A wire with seven sharp bends

A hard-walled strip of width 1 has mitred corners. Its centre line comes from infinity, turns 90° left at A, runs 3, turns 60° right at B, runs 2.5, turns 105° right at C, runs 5, turns 150° left at D, runs 4.5, turns 75° right at E, runs 2, turns 90° left at F, runs 3, turns 60° right at G, and goes on for ever. Bound the eigenvalues λₙ of −∇² below the continuum's edge π².

Bounds are rounded outwards (lower ones down, upper ones up), and the sector's radius is rounded down. Gaps and binding energies come from the printed numbers.

A 30° sector of radius 3.863 fits into the outer corner at D, out to the inner corner. The first zero of J₆ is below 9.937, so λ₁ ≤ (9.937/3.863)² ≤ 6.618, which is already below the edge.

Let the two leads start 1/4 beyond the first and last inner corners. Cut each lead off. A hard wall at the cut raises the levels. A Robin wall with the coefficient κ = √(t − ε), where t is that lead's threshold, can only lower any level that lies below the energy ε. With ε at the edge, finite elements (Lehmann–Goerisch from below, Ritz from above) bracket the count:

lead kept, in widths | Robin levels ≥ | hard levels ≤ | count | time
0 | 5.828, 8.633, 8.728, 9.037, 9.563, 9.961 | 5.829, 8.637, 9.059, 9.810, 9.880 | 4 to 5 | 0.8 s
1/2 | 5.828, 8.635, 8.980, 9.046, 9.635, 9.955 | 5.829, 8.637, 9.055, 9.452, 9.857, 10.13 | 5 | 0.8 s
3/2 | 5.828, 8.635, 9.049, 9.124, 9.693, 9.946 | 5.829, 8.637, 9.053, 9.208, 9.806, 10.06 | 5 | 0.9 s

Putting ε at each level gives the lower bounds below, and trial tails that decay at the rate κ give the upper ones. Binding is the edge minus the upper bound.

n | κ | lower | upper | binding/edge | gap/binding
1 | 2.009 | 5.82858 | 5.82866 | 40.9% | 0.0020%
2 | 1.11 | 8.63605 | 8.63647 | 12.5% | 0.034%
3 | 0.9044 | 9.05065 | 9.05123 | 8.29% | 0.071%
4 | 0.84 | 9.1606 | 9.1635 | 7.15% | 0.41%
5 | 0.3604 | 9.73941 | 9.73959 | 1.32% | 0.14%

So exactly five levels lie below the edge. By the same method, a lone bend has its lowest level in [9.7195, 9.7199] at 60°, [9.5159, 9.5166] at 75°, [9.1690, 9.1702] at 90°, [8.6429, 8.6454] at 105° and [5.8233, 5.8309] at 150°. So by the upper bounds λ₁ binds 1.00 times as strongly as the sharpest bend alone. The table gives the trial probabilities (uncertified).

n | AB | BC | CD | DE | EF | FG | both ends
1 | <0.1% | <0.1% | 50.0% | 50.0% | <0.1% | <0.1% | <0.1%
2 | 0.9% | 50.3% | 48.8% | <0.1% | <0.1% | <0.1% | <0.1%
3 | <0.1% | <0.1% | 0.1% | 10.5% | 50.5% | 38.2% | 0.7%
4 | 50.1% | 0.8% | 0.3% | <0.1% | <0.1% | <0.1% | 48.8%
5 | <0.1% | <0.1% | 0.6% | 18.6% | 8.4% | 30.2% | 42.2%